Second-order perturbation theory made rigorous: a lower bound on the ²S energy of Ni²¹⁺

In Ni²¹⁺, N = 7 electrons move around a fixed nucleus of charge Z = 28. In atomic units their nonrelativistic Hamiltonian is H = Σ h_i + Σ 1/r_ij, with h = −½∇² − Z/r and the second sum over the 21 pairs. We bound E, the lowest energy with total spin S = 1/2, orbital angular momentum L = 0 and even parity, in the continuum and not just in a basis set. H conserves those and the z components of S and L, so we fix them all. States and levels of H always mean those of this sector. Working is shown rounded, but the final bounds have been verified in interval arithmetic from the exact integrals. Bounds on E are rounded outwards, and the windows between them come from the printed numbers. Some other working uses unrounded values, so its last digits may not match, and a number printed as zero may only be small.

Shells and pairs
The levels of h are −Z²/2n², which is −392 for the K shell (1s) and −98 for the L shell (2s and 2p). Call everything orthogonal to them external, or X. There h ≥ −Z²/18 = −43.6. The lowest occupation of the shells is K²L⁵, with a one-electron energy of −(13/8)Z² = −1274. Its only ²S term comes from the configuration 1s² 2s 2p⁴. Call it Φ. Here are the hydrogenic pair states ψ, with the mean number of pairs that Φ has in each. The last column is the squared norm of the part of ψ/r₁₂ in which both electrons are external.
pair | number | ⟨r₁₂⟩ | ⟨1/r₁₂⟩ | both external
1s² ¹S | 1 | 0.07812 | 17.50 | 150
1s2s ¹S | 1/2 | 0.2204 | 6.491 | 28.5
1s2s ³S | 3/2 | 0.2236 | 5.262 | 0.775
1s2p ¹P° | 2 | 0.1824 | 7.276 | 14.8
1s2p ³P° | 6 | 0.1922 | 6.320 | 3.44
2s² ¹S | 0 | 0.3023 | 4.211 | –
2s2p ¹P° | 1 | 0.2402 | 5.359 | 10.1
2s2p ³P° | 3 | 0.3181 | 3.719 | 1.25
2p² ¹S | 4/3 | 0.2440 | 6.070 | 25.7
2p² ³P | 3 | 0.2578 | 4.594 | 2.83
2p² ¹D | 5/3 | 0.2523 | 5.184 | 10.1
The pairs 2s² ¹S and 2p² ¹S have the same symmetry. The element between them is 0.06742 for r₁₂.

The upper bound
Summed over the pairs, the repulsion is 17.50 + (1/2)·6.491 + (3/2)·5.262 + 2·7.276 + 6·6.320 + 5.359 + 3·3.719 + (4/3)·6.070 + 3·4.594 + (5/3)·5.184 = 128.1, so the hydrogenic state has the energy −1145.9. With Z − q in place of Z in its orbitals, it has −(13/8)(Z² − q²) + 4.577(Z − q). That is least at q = 1.41, and gives E ≤ −1149.0. Hydrogenic orbitals with the separate charges 27.6 for 1s, 26.2 for 2s and 25 for 2p, made orthogonal in order of n, give E ≤ −1151.2.

Floors under the other states
Bazley's inequality says that 1/r₁₂ ≥ Π(Π r₁₂ Π)⁻¹Π for any projector Π on pair states. For each pair we may choose Π according to where the other electrons are, since that commutes with everything that acts on the pair. Take Π to project on the KK, KL or LL pair states, whichever makes the number of K electrons 2. The resulting Hamiltonian conserves the occupation of the shells. With two K electrons, each pair within the K and L shells keeps a repulsion of 1/⟨r₁₂⟩. The exception is 2s² ¹S with 2p² ¹S, whose 2 × 2 matrix has to be inverted. That gives them 3.525 and 4.367, with −0.9739 between them. All other pairs keep nothing.

In K²L⁴X, the K and L electrons must have spin 0 or 1. Of such terms, 1s² 2s² 2p² with 1s² 2p⁴ ³P keeps the least repulsion, 12.80 + 4.538 + 3·4.472 + 5.481 + 3·5.203 + 3.525 + 4.163 + 3·3.144 + 3.879 = 72.8 in 1s² 2s² 2p², likewise 78.6 in 1s² 2p⁴, and −0.6 between them. The lower eigenvalue of that matrix is 72.8. In the same way, each other occupation that occurs in the sector has a floor under its energy.
occupation | one-electron energy ≥ | lowest term | repulsion kept | floor
K²L⁴X | −1219.6 | 1s² 2s² 2p² with 1s² 2p⁴ ³P | 72.8 | −1146.8
K²L³X² | −1165.1 | 1s² 2s² 2p with 1s² 2p³ ²P° | 51.5 | −1113.6
KL⁶ | −980.0 | – | 0 | −980.0
KL⁵X | −925.6 | – | 0 | −925.6
KL⁴X² | −871.1 | – | 0 | −871.1
L⁷ | −686.0 | – | 0 | −686.0
L⁶X | −631.6 | – | 0 | −631.6
L⁵X² | −577.1 | – | 0 | −577.1
Of the remaining occupations that symmetry doesn't rule out, K²L²X³ has the lowest floor, −1076.6.
Φ itself keeps a repulsion of 101.6, for an energy of −1172.4. So far, then, E ≥ −1172.4.

Treating Φ exactly
We needn't give up any repulsion in Φ. Let μ = ⟨Φ|H|Φ⟩ = −1145.9, and let R = (H − μ)Φ be the residual. Divide the states orthogonal to Φ into parts, such that H is at least the operator that equals μ + g_c on part c, and let w_c be the squared norm of R in that part. For a state aΦ + Σ χ_c, completing the square in each χ_c gives
⟨H − μ + x⟩ ≥ x|a|² + Σ [2 Re(a⟨χ_c|R⟩) + (x + g_c)|χ_c|²] ≥ [x − Σ w_c/(x + g_c)]|a|².
So E ≥ μ − x whenever every x + g_c is positive and x ≥ Σ w_c/(x + g_c). This is the Feshbach–Schur, or Löwdin, bound. Each gap g_c is a floor less μ.

Since Φ is an eigenstate of Σ h_i, R is just the part of (Σ 1/r_ij)Φ that is orthogonal to Φ. Its weight in K²L³X² is 10.1 + 3·1.25 + (4/3)·25.7 + 3·2.83 + (5/3)·10.1 = 73.4. Its weight in K²L⁴X can be estimated from the spherical mean Y(r) of the potential that an outer electron feels from the others. The external part of Y times its orbital has a squared norm of ⟨Y²⟩ less the part within K and L, which is 1045 − 930.1 = 115 for 2s and 1225 − 1115 = 110 for 2p. That adds up to 556 over the outer electrons, and with exchange and the other moves it is 473. Its whole squared norm is the variance σ² = 861, and the lowest gap is g = −0.9. Temple's inequality needs a gap g well above zero, and is of no use here. Our inequality with a single part needs x(x − 0.9) = 861, or x = 29.8. But not all of R lies at the lowest floor. With one part for each occupation, x = 23.3:
part | weight w | gap g | w/(x + g)
K²L⁴X | 473 | −0.9 | 21.1
K²L³X² | 73.4 | 32.2 | 1.3
KL⁶ | 20.0 | 165.9 | 0.1
KL⁵X | 74.3 | 220.3 | 0.3
KL⁴X² | 65.6 | 274.7 | 0.2
L⁷ | 0.685 | 459.9 | 0.0
L⁶X | 3.90 | 514.3 | 0.0
L⁵X² | 150 | 568.7 | 0.3

Step 1
We can divide a part further by the hydrogenic shell n of its external electrons, counting the continuum as n = ∞. Beyond shell n, each has h ≥ −Z²/2(n + 1)². At each step we try separating the next shell wherever we can, as far as n = 4 for one external electron and n = 3 for two.

Fixing the angular momentum l of a lone external electron fixes the parity of the others and limits their L, which can rule out their lowest term. In each part of K²L⁴X that isn't yet divided by l, we try separating the l with the most weight among those that would raise the floor.

The Hamiltonian H′ behind the floors discards D = H − H′ ≥ 0, whose mean in Φ is Δ = 128.1 − 101.6 = 26.5. With P = |Φ⟩⟨Φ|, our bound amounts to dropping (1 − P)D(1 − P). If we drop (1 − τP)D(1 − τP) instead, R is multiplied by τ, and Φ loses (1 − τ)²Δ. Writing s = Σ w_c/(x + g_c), the condition becomes x ≥ (1 − τ)²Δ + τ²s, which at the best τ is x ≥ sΔ/(s + Δ).

Of the seven divisions that we try, we list the best two.
try | x falls by
separate n = 3 in K²L⁴X | 3.8
separate l = 1 in K²L⁴X | 1.0
use the discarded repulsion | 8.1
So we use the discarded repulsion. Then x = 15.2, with s = 35.6.

Step 2
Of the seven divisions that we try, we list the best three.
try | x falls by
separate n = 3 in K²L⁴X | 2.0
separate l = 1 in K²L⁴X | 0.6
separate n = 3 in K²L³X² | 0.1
So we separate n = 3 in K²L⁴X. Then x = 13.1, with:
part | weight w | gap g | w/(x + g)
K²L⁴X with n = 3 for X | 169 | −0.9 | 13.8
K²L⁴X with n ≥ 4 for X | 304 | 18.1 | 9.7

Step 3
The floors don't need any repulsion in Φ. So where Π would put a pair's electron back in the L shell to make K²L⁵, we can instead project on pairs with that electron in shell n = 3. The largest eigenvalue of r₁₂ is under 13.62/Z with a K partner and 16.81/Z with an L partner, so that shell's floor in K²L⁴X rises by 28(2/13.62 + 4/16.81) = 10.8. But Φ then keeps only its KK repulsion, so Δ grows to 115.3.

Of the eight divisions that we try, we list the best three.
try | x falls by
separate l = 1 in K²L⁴X with n = 3 for X | 0.4
separate n = 4 in K²L⁴X | 0.3
separate n = 3 in K²L³X² | 0.1
let the n = 3 electron of K²L⁴X feel the repulsion | −2.5
So we separate l = 1 in K²L⁴X with n = 3 for X, for which the lowest term is 1s² 2s 2p³ ³P°. Then x = 12.7, with:
part | weight w | gap g | w/(x + g)
K²L⁴X with l = 1 and n = 3 for X | 142 | 1.7 | 9.9
K²L⁴X with l ≠ 1 and n = 3 for X | 26.6 | −0.9 | 2.3

Step 4
Of the seven divisions that we try, we list the best three.
try | x falls by
separate n = 4 in K²L⁴X | 0.4
separate l = 1 in K²L⁴X with n ≥ 4 for X | 0.1
separate n = 3 in K²L³X² | 0.1
let the n = 3 electron of K²L⁴X feel the repulsion | −2.6
So we separate n = 4 in K²L⁴X. Then x = 12.4, with:
part | weight w | gap g | w/(x + g)
K²L⁴X with n = 4 for X | 46.9 | 18.1 | 1.5
K²L⁴X with n ≥ 5 for X | 257 | 27.0 | 6.5

Step 5
Of the seven divisions that we try, we list the best three.
try | x falls by
separate l = 1 in K²L⁴X with n = 4 for X | 0.0
separate l = 1 in K²L⁴X with n ≥ 5 for X | 0.1
separate n = 3 in K²L³X² | 0.1
let the n = 3 electron of K²L⁴X feel the repulsion | −2.1
We keep a try only if it lowers x by at least 0.2, before rounding. Here none does, so we stop.

The proof
Take x = 12.4. The lowest gap of any state is −0.9, so every x + g_c is positive, and Σ w_c/(x + g_c) = 142.37/14.086 + 26.632/11.486 + 46.918/30.542 + 257.27/39.362 + 73.356/44.637 + 19.964/178.26 + 74.300/232.70 + 65.640/287.14 + 0.68538/472.26 + 3.9029/526.70 + 150.20/581.14 = 23.07. With Δ = 26.53, that makes sΔ/(s + Δ) = 12.34 ≤ x. So E ≥ μ − 12.4, with μ ≥ −1145.9.

Result
−1158.3 ≤ E ≤ −1151.2. The window of 7.1 is 5.5% of the hydrogenic state's repulsion, where Bazley's inequality alone left 21.2.